Order of two Bloch levels at X in a tetragonal lattice with space group P4₃

A particle in the infinite continuum has H = −∇² + V, with

V = 0.6 C₁ − 0.6 C₂ + 0.6 C₃
C₁ = cos x + cos y
C₂ = sin x sin z + sin y cos z
C₃ = sin(x + y) sin z − sin(x − y) cos z

The coordinates are the phases bᵢ·r of the cell's reciprocal basis, so ∇² = ∂x² + ∂y² + 0.75∂z², with energies in units of ħ²b₁²/2m. Reciprocal vectors G = (h, j, l) have integer entries, and |G|² = h² + j² + 0.75l².

At Bloch vector k = (1/2, 0, 0), sector A is odd under (x, y, z) → (−x, −y, z + π). Sector B is even under (−x, −y, z + π). Bound their lowest levels, E_A and E_B, and Δ = E_B − E_A.

Bounds are rounded outwards (lower ones down, upper ones up), and each term in a sum's upper bound is rounded up. Percentages, and bounds on Δ for this V, come from the printed numbers.

Term by term V ≥ −(0.6×2 + 0.6×2 + 0.6×2) = −3.6, and subdividing the cell proves V ≥ v = −2.09.

Sector A has symmetrized waves of kinetic energy 0.25, 1, 1, …, of which eleven are needed.

function | kinetic energy t | mean square
f₁ = sin(x/2) | 0.25 | 1/2
f₂ = cos(x/2) sin z | 1 | 1/4
f₃ = sin(x/2 + y) | 1.25 | 1/2
f₄ = sin(x/2 − y) | 1.25 | 1/2
f₅ = cos(x/2 + y) cos z | 2 | 1/4
f₆ = cos(x/2 + y) sin z | 2 | 1/4
f₇ = cos(x/2 − y) cos z | 2 | 1/4
f₈ = sin(3x/2) | 2.25 | 1/2
f₉ = cos(3x/2) sin z | 3 | 1/4
f₁₀ = cos(3x/2 + y) sin z | 4 | 1/4
f₁₁ = cos(3x/2 − y) cos z | 4 | 1/4

C₁f₁ = −(1/2) f₁ + (1/2) f₃ + (1/2) f₄ + (1/2) f₈
C₂f₁ = (1/2) f₂ − (1/2) f₅ + (1/2) f₇ − (1/2) f₉
C₃f₁ = (1/2) f₆ − (1/2) f₇ − (1/2) f₁₀ + (1/2) f₁₁
Vf₁ = −0.3 f₁ − 0.3 f₂ + 0.3 f₃ + 0.3 f₄ + 0.3 f₅ + 0.3 f₆ − 0.6 f₇ + 0.3 f₈ + 0.3 f₉ − 0.3 f₁₀ + 0.3 f₁₁

So f₁ has energy θ = 0.25 − 0.3 = −0.05, and squared couplings (after normalization) w₂ = 0.3²/2 = 0.045, w₃ = 0.3² = 0.09, w₄ = 0.3² = 0.09, w₅ = 0.3²/2 = 0.045, w₆ = 0.3²/2 = 0.045, w₇ = 0.6²/2 = 0.18, w₈ = 0.3² = 0.09, w₉ = 0.3²/2 = 0.045, w₁₀ = 0.3²/2 = 0.045 and w₁₁ = 0.3²/2 = 0.045. W = V − v is nonnegative with mean 1.79 in f₁, so Cauchy–Schwarz gives W ≥ |Wf₁⟩⟨Wf₁|/⟨f₁, Wf₁⟩ (Aronszajn). This rank-one term lifts the lowest level of −∇² + v from −1.84 to at least E, for any E between that and the next level, −1.09, at which Σ w/(t + v − E) ≤ 1.79²/(E + 1.84) − 1.79. At E = −1.12 the left side is 0.045/0.03 + 0.18/0.28 + 0.27/1.03 + 0.09/1.28 + 0.045/2.03 + 0.09/3.03 ≤ 1.500 + 0.643 + 0.263 + 0.071 + 0.023 + 0.030 = 2.530 and the right is at least 2.66, so E_A ≥ −1.12. V averages 0 in f₇, so f₁ + u f₇ has energy (−0.05 − 0.6 u + u²)/(1 + 0.5 u²), and u = 0.28 gives E_A ≤ −0.13.

Sector B starts at t = 0.25, 1, 1, …, of which eleven are needed.

function | t | mean square
g₁ = cos(x/2) | 0.25 | 1/2
g₂ = sin(x/2) sin z | 1 | 1/4
g₃ = cos(x/2 + y) | 1.25 | 1/2
g₄ = cos(x/2 − y) | 1.25 | 1/2
g₅ = sin(x/2 + y) sin z | 2 | 1/4
g₆ = sin(x/2 + y) cos z | 2 | 1/4
g₇ = sin(x/2 − y) cos z | 2 | 1/4
g₈ = cos(3x/2) | 2.25 | 1/2
g₉ = sin(3x/2) sin z | 3 | 1/4
g₁₀ = sin(3x/2 + y) sin z | 4 | 1/4
g₁₁ = sin(3x/2 − y) cos z | 4 | 1/4

C₁g₁ = (1/2) g₁ + (1/2) g₃ + (1/2) g₄ + (1/2) g₈
C₂g₁ = (1/2) g₂ + (1/2) g₆ − (1/2) g₇ + (1/2) g₉
C₃g₁ = (1/2) g₅ − (1/2) g₇ + (1/2) g₁₀ − (1/2) g₁₁
Vg₁ = 0.3 g₁ − 0.3 g₂ + 0.3 g₃ + 0.3 g₄ + 0.3 g₅ − 0.3 g₆ + 0.3 g₈ − 0.3 g₉ + 0.3 g₁₀ − 0.3 g₁₁

Here θ = 0.25 + 0.3 = 0.55, and w₂ = 0.3²/2 = 0.045, w₃ = 0.3² = 0.09, w₄ = 0.3² = 0.09, w₅ = 0.3²/2 = 0.045, w₆ = 0.3²/2 = 0.045, w₈ = 0.3² = 0.09, w₉ = 0.3²/2 = 0.045, w₁₀ = 0.3²/2 = 0.045 and w₁₁ = 0.3²/2 = 0.045. Now W has mean 2.39, and E = −1.11 lies between −1.84 and −1.09. The sum is 0.045/0.02 + 0.18/0.27 + 0.09/1.02 + 0.09/1.27 + 0.045/2.02 + 0.09/3.02 ≤ 2.250 + 0.667 + 0.089 + 0.071 + 0.023 + 0.030 = 3.130, against 2.39²/0.73 − 2.39 ≥ 5.434, so E_B ≥ −1.11. V averages 0 in g₃, so g₁ + u g₃ has energy (0.55 + 0.6 u + 1.25 u²)/(1 + u²), and u = −0.37 gives E_B ≤ 0.44.

So far −0.98 ≤ Δ ≤ 1.56, which leaves the order open. Now let P project on a sector's n functions of least kinetic energy, listed above or not. Ritz's upper bound ignores the rest. Schur's lower bound keeps the couplings to them, but lowers V to −2.09 among them. Aronszajn's lowers W = V + 2.09 ≥ 0 to WP(PWP)⁻¹PW, and also bounds the second level, which Temple's inequality needs.

sector | n | Ritz (upper) | Schur | Aronszajn | Temple | (upper − best lower)/splitting | time
A | 1 | −0.05 | −1.23 | −1.12 | no bound | 242% | 4 ms
A | 3 | −0.08 | −1.16 | −0.98 | no bound | 204% | 4 ms
A | 9 | −0.37 | −0.61 | −0.57 | −1.06 | 45% | 5 ms
A | 20 | −0.468 | −0.493 | −0.491 | −0.549 | 5.2% | 7 ms
A | 47 | −0.4826 | −0.4858 | −0.4856 | −0.4993 | 0.68% | 12 ms
A | 106 | −0.485013 | −0.485071 | −0.485069 | −0.485599 | 0.013% | 29 ms
A | 239 | −0.48506224 | −0.48506244 | −0.48506244 | −0.48506561 | 4.5×10⁻⁵% | 0.1 s
B | 1 | 0.55 | −1.15 | −1.11 | no bound | 376% | 3 ms
B | 3 | 0.41 | −1.05 | −0.91 | no bound | 299% | 4 ms
B | 9 | 0.12 | −0.33 | −0.24 | no bound | 82% | 4 ms
B | 20 | −0.007 | −0.067 | −0.059 | −2.711 | 12% | 6 ms
B | 47 | −0.0397 | −0.0448 | −0.0444 | −0.2875 | 1.1% | 9 ms
B | 106 | −0.043526 | −0.043600 | −0.043597 | −0.050494 | 0.016% | 28 ms
B | 239 | −0.04358970 | −0.04358991 | −0.04358991 | −0.04362514 | 4.8×10⁻⁵% | 0.1 s

Hence 0.44147233 ≤ Δ ≤ 0.44147274, and A is lower. Among all the levels at this k (uncertified), E_A is band 1 and E_B is band 2.

First-order perturbation theory gives Δ = 0.6. Second order gives −0.05 − 0.045/0.75 − 0.18/1 − 0.27/1.75 − 0.09/2 − 0.045/2.75 − 0.09/3.75 ≈ −0.530 for A, which is provably too low, by about 10% of |Δ|. For B it gives 0.55 − 0.045/0.75 − 0.18/1 − 0.09/1.75 − 0.09/2 − 0.045/2.75 − 0.09/3.75 ≈ 0.173, which is provably too high, by about 49% of |Δ|.

By Hellmann–Feynman, ⟨C⟩ is a level's slope in that term's amplitude. The means in the converged states are uncertified, and the last column is proved.

term | mean in f₁ | in state A | in g₁ | in state B | Δ without the term
C₁ | −1/2 | −1.05 | 1/2 | −0.65 | [0.0802, 0.0803]
C₂ | 0 | 0.38 | 0 | 0.51 | [0.519, 0.520]
C₃ | 0 | −0.35 | 0 | −0.41 | [0.468, 0.469]